Random pinning in a harmonic three-leg ladder: the zero-point energy

Atoms of mass 1 on the infinite three-leg ladder (A sites on the middle leg, B sites on the outer two) have one displacement x each. An A site (1/3 of all) has 2 middle bonds and 2 rung bonds, and a B site has 2 outer bonds and 1 rung bond. A bond costs ½K(x_i − x_j)², with K = 2 (middle), 4 (outer) and 1 (rung), and each site has a tether x². Independently, with probability 1/4, each tether has its stiffness multiplied by 9.
Bound the quantum ground-state energy per atom, e, with ħ = 1.

Bounds and ranges, including those in percent, are rounded outwards (lower ends down, upper ends up). Gaps and other percentages come from the printed bounds.

Let ξ = 1 or 9 be the factor on a tether's stiffness, so that ξ_k = ⟨ξᵏ⟩ = 3, 21, 183, 1641. With D the force-constant matrix in mass-weighted coordinates, e = ½ tr √D per atom. This is 1.521704 to 1.521705 if every ξ = 1, and 2.536728 to 2.536729 if every ξ = 9. It is jointly concave in the ξ's and, as a trace norm, jointly convex in their square roots. By Jensen's inequality, the uniform crystal with ξ = 3 gives e ≤ 1.838, and that with ξ = 9/4 = ⟨√ξ⟩² gives e ≥ 1.727. Raising one ξ lowers D^(−1/2), and with it the slope of e in any other, so e is also concave in the probability. Two pure domains thus give e ≥ 3/4 × 1.521704 + 1/4 × 2.536728 ≥ 1.775.

At most μ₀ = 1 mode per atom can have ω > 0. The moments μ_k = tr Dᵏ per atom are sums over closed walks on the atoms. Staying has the weight (6 + 2ξ)/m on A and (9 + 2ξ)/m on B, and stepping along a bond −K/m. Using one tether j times brings a factor ξ_j:
μ₁ = 8 + 2ξ₁ = 14
μ₂ = 274/3 + 32ξ₁ + 4ξ₂ = 814/3
μ₃ = 1212 + 548ξ₁ + 96ξ₂ + 8ξ₃ = 6336
μ₄ = 17414 + 9696ξ₁ + (5968/3)ξ₂ + (608/3)ξ₁² + 256ξ₃ + 16ξ₄ = 163206

Now 2e sums ω over the modes, and μ_k sums ω²ᵏ. By Hölder's inequality, e ≤ ½√(μ₀μ₁) ≤ 1.8709 and e ≥ ½√(μ₁³/μ₂) ≥ 1.5900. Polynomials that are nonnegative for ω ≥ 0 and have no odd power beyond ω, summed over the modes, do better:
(ω − 3)²(ω − 5)²(ω² + 16ω + 79) = ω⁶ − 83ω⁴ + 3811ω² − 15360ω + 17775 ≥ 0, so 30720e ≤ 17775μ₀ + 3811μ₁ − 83μ₂ + μ₃, or e ≤ 1.7886.
ω(ω − 3)²(ω − 5)²(79ω³ + 1264ω² + 7201ω + 15360) = 79ω⁸ − 5597ω⁶ + 145549ω⁴ − 2066175ω² + 3456000ω ≥ 0, so 6912000e ≥ 2066175μ₁ − 145549μ₂ + 5597μ₃ − 79μ₄, or e ≥ 1.7366.

Such polynomials with n double roots need the moments up to μ_2n, and the best roots are Gauss nodes. The moments are exact, from an expansion in the fluctuations of ξ with the listed number of terms.
n | μ_2n/μ_(2n−1) | terms | e ≥ | e ≤ | gap/upper bound | seconds from n − 1 to n
2 | 25.8 | 36 | 1.744 | 1.788 | 2.5% | 0.002
3 | 28.1 | 101 | 1.7699 | 1.7811 | 0.63% | 0.003
4 | 29.1 | 264 | 1.7767 | 1.7800 | 0.19% | 0.004
5 | 29.8 | 660 | 1.77876 | 1.77969 | 0.052% | 0.006
6 | 30.2 | 1596 | 1.779345 | 1.779631 | 0.016% | 0.01
8 | 30.9 | 8704 | 1.779583 | 1.779613 | 0.0017% | 0.05
9 | 31.2 | 19845 | 1.779603 | 1.779612 | 0.00051% | 0.1
In all, 1.779603 ≤ e ≤ 1.779612.

The random mixture lies 0.233% to 0.234% above two pure domains. At other probabilities, with n = 14:
probability | μ₁ | μ₂ | e ≥ | e ≤ | excess over domains
0.1 | 11.6 | 2774/15 | 1.625258 | 1.625260 | 0.126% to 0.127%
0.5 | 18 | 1246/3 | 2.034509 | 2.034510 | 0.260% to 0.261%
0.75 | 22 | 1678/3 | 2.286786 | 2.286787 | 0.167% to 0.168%
0.9 | 24.4 | 9686/15 | 2.437016 | 2.437017 | 0.073% to 0.074%